Weighted clusters for the spin-1/2 ring-exchange model on a bond-depleted body-centred cubic lattice, J = (0.5, 1, 0.8, 0.3), K = 1

Spins 1/2 sit on an infinite body-centred cubic lattice with 1/6 of its bonds removed. Its 3D cell has six sites (A1, A2, B, C1, C2, D), and C1(1,0,0) is C1 shifted by (1,0,0) cells. Each cell's 20 bonds form four symmetry classes:
class 1, J₁ = 0.5: A1–C1, A1–C1(1,0,0), A1–C1(0,1,0), A1–C1(1,1,0), A2–C2, A2–C2(−1,0,0), A2–C2(0,−1,0), A2–C2(−1,−1,0) (making sheets)
class 2, J₂ = 1: B–D, B–D(1,0,0), B–D(0,1,0), B–D(1,1,0) (making sheets)
class 3, J₃ = 0.8: A1–C2, A1–C2(−1,0,0), A2–C1, A2–C1(1,0,0) (making chains)
class 4, J₄ = 0.3: A1–B(0,0,−1), A1–B(−1,0,−1), A2–B, A2–B(−1,0,0) (making one-dimensional strands)
H = Σ J Sᵢ·Sⱼ + K Σ R counts each bond once, with K = 1 and ħ = 1. Each cell has a term R on the rings A1–B(0,0,−1)–A1(1,0,0)–C2 and A2–B–A2(1,0,0)–C1(1,0,0). It is the cyclic permutation of the four spins plus its inverse. Bound the ground-state energy per site, e.

Bounds are rounded outwards (lower ones down, upper ones up). Gaps and percentages come from the printed numbers.

Let c₁, c₂, c₃, c₄ be the means of ⟨S·S⟩ over each class and r that of ⟨R⟩ over the rings. Then e = (2/3)c₁ + (2/3)c₂ + (8/15)c₃ + 0.2 c₄ + (1/3)r. One bond has S·S = −3/4, 1/4 at total spin 0, 1, with levels −0.375, 0.125 in class 1; −0.75, 0.25 in class 2; −0.6, 0.2 in class 3; −0.225, 0.075 in class 4. R lies between −2 and 2. Term by term, e ≥ −(4/3) × 0.375 − (2/3) × 0.75 − (2/3) × 0.6 − (2/3) × 0.225 − (1/3) × 2 > −2.2167.

Any state bounds e from above. These repeat a unit along the given cell vectors, perhaps with commuting or disjoint gates on top, so that interval arithmetic can evaluate them on the infinite lattice.
optimized unit | repeated by | e ≤
six unentangled spins | (1,0,0) (0,1,0) (0,0,1) | −0.5166
one 12-site cluster | (1,1,0) (1,−1,0) (0,1,1) | −0.7280
one 12-site cluster joined by three 4-site gates | (1,1,0) (1,−1,0) (0,1,1) | −0.8066

For Anderson's cluster bound, spread one cell's total couplings, 4 for c₁, 4 for c₂, 3.2 for c₃, 1.2 for c₄ and 2 for r, over the matching terms in a cluster, to make an operator W. Averaged over its symmetry copies, ⟨W⟩ = 6e in the ground state, so e ≥ λ/6 for its lowest eigenvalue λ. The weights can be tuned, and other terms added with weights that cancel over equivalent places, since neither changes that average. These are five of 37 clusters tried with tuned weights, each the best trade-off of bound and simplicity in its size range, except IV, picked as a weaker contrast:
I, a square with five of its 20 neighbours: A1, C1, A1(−1,0,0), B(−1,0,−1), C2(−1,0,0), A2, A2(−1,0,0), D(0,0,−1), D(−1,0,−1)
II, a square with six of its 18 neighbours and one further site: A1, B(0,0,−1), D(0,0,−1), B(−1,0,−1), A1(1,0,0), A1(−1,0,0), C1(0,1,0), C1(1,1,0), C2, C2(−1,0,0), A2(0,1,0)
III, A1 with its eight neighbours and four further sites: A1, B(0,0,−1), B(−1,0,−1), C2, C2(−1,0,0), A1(1,0,0), A1(−1,0,0), C1, C1(1,0,0), C1(0,1,0), C1(1,1,0), D(0,0,−1), D(0,1,−1)
IV, a square with eight of its 20 neighbours and one further site: A1, C2, A1(1,0,0), B(0,0,−1), A2(0,0,−1), A2(1,0,−1), C1(1,0,−1), C1(1,0,0), C1(1,1,0), D(0,0,−1), D(1,0,−1), D(0,1,−1), D(1,1,−1)
V, A1 with its eight neighbours and seven further sites: A1, B(0,0,−1), B(−1,0,−1), A2(0,0,−1), C2, C2(−1,0,0), A1(1,0,0), A1(−1,0,0), D(0,0,−1), D(0,1,−1), C1, C1(1,0,0), C1(0,1,0), C1(1,1,0), A1(0,1,0), A1(0,−1,0)

The table has certified lower bounds on e, with the number of free weights in brackets. The gap is from a row's best bound to the best trial state's energy, relative to 0.8899, that state's depth below the infinite-temperature energy 1/12.
cluster | sites | bonds by class | equal weights | tuned weights | added pair terms | added four-site terms | gap | seconds
I | 9 | 4+2+4+2 | −1.1946 | −1.1714 (2) | −1.1714 (3) | −1.1688 (11) | 41% | <0.1
II | 11 | 6+2+6+4 | −1.1570 | −1.0585 (5) | −1.0460 (6) | −1.0392 (20) | 26% | 0.4
III | 13 | 8+4+4+4 | −1.1183 | −1.0156 (3) | −1.0071 (4) | not run | 23% | 0.5
IV | 13 | 4+4+4+4 | −1.1716 | −1.1534 (3) | −1.1428 (9) | not run | 38% | 0.6
V | 16 | 12+4+4+6 | −1.1848 | −1.0156 (5) | −1.0000 (8) | not run | 22% | 25
On V, tuned weights close 45% of the gap from −1.1848 and added pair terms 4.1%. The 11 sites of II beat the 13 of IV by 0.1036.

Number the sites of III from 1 to 13. Each row's terms share its weight evenly.
for | terms | equal weight | mean in a ground state of that W | tuned weight
c₁ | 1–8, 1–9, 1–10, 1–11 | 2 | −0.221 | 4
c₁ | 6–9, 6–11, 7–8, 7–10 | 2 | −0.198 | 0
c₂ | 2–12, 2–13, 3–12, 3–13 | 4 | −0.419 | 4
c₃ | 1–4, 1–5 | 1.6 | −0.257 | 4.2
c₃ | 4–6, 5–7 | 1.6 | −0.568 | −1
c₄ | 1–2, 1–3 | 0.6 | 0.045 | 0.8
c₄ | 2–6, 3–7 | 0.6 | −0.074 | 0.4
r | 1–2–6–4, 7–3–1–5 | 2 | −1.430 | 2
Equal weights let c₃ be −0.568 on 4–6 but −0.257 on the equivalent 1–4. Tuning gives these two terms the weights −0.50 and 2.1, and both means become −0.367 in a mixture of the tuned W's lowest states. For total Sᶻ = 1/2, 3/2, 5/2, 7/2, 9/2, W's lowest levels are −6.0956, −6.0956, −6.0878, −6.0186, −5.1729, and no other sector goes below the least of them. With these rounded weights, interval Cholesky factorization proves W ≥ −6.0956, so e ≥ −1.0160. The table's −1.0156 comes from a separate certificate, with the weights tuned to seven decimals.

That optimum still tells apart operators that the lattice makes equivalent. Added terms equalize the set below.
added terms | mean beforehand | weight
S·S on 4–5 | 0.122 | −0.43
S·S on 8–9, 10–11 | 0.250 | 0.43
The eight earlier weights are now 4.03, −0.03, 4, 4.2, −1, 0.69, 0.51, 2. With this rounding, W ≥ −6.0429, so e ≥ −1.0072, a gain of 0.0088. The table's −1.0071 comes from a separate certificate, with the weights tuned to seven decimals.

The best lower bound is the table's entry for V with added pair terms, whose certificate isn't printed. So −1.0000 ≤ e ≤ −0.8066, which is 0.2900 to 0.4834 below the unentangled state's −0.5166.
uncertified mean | optimum of cluster V | best trial state | difference × coefficient in e
c₁ | −0.1685 | −0.0950 | 0.0490
c₂ | −0.4384 | −0.3070 | 0.0876
c₃ | −0.3777 | −0.4095 | −0.0170
c₄ | −0.0019 | 0.1002 | 0.0204
r | −1.1803 | −1.0207 | 0.0532
The last column adds up to 0.1932, which differs from cluster V's gap of 0.1934 owing to rounding.

Retuning cluster III, without added terms, at other values of K gives these bounds, beside some of its uncertified means:
K | e ≥ | r
0.25 | −0.7785 | −0.55
0.5 | −0.8387 | −0.87
0.75 | −0.9205 | −1.07
1.25 | −1.1190 | −1.28
1.5 | −1.2278 | −1.33
2 | −1.4555 | −1.39
Used as a trial state at another K, the original ground state has energy e + ((1/3)r)(K − 1), which can't be below that row's bound. Since e ≤ −0.8066, K = 2 gives r ≥ (−1.4555 + 0.8066)/(1/3) ≥ −1.947 and K = 0.25 gives r ≤ (−0.7785 + 0.8066)/(−0.25) ≤ −0.112.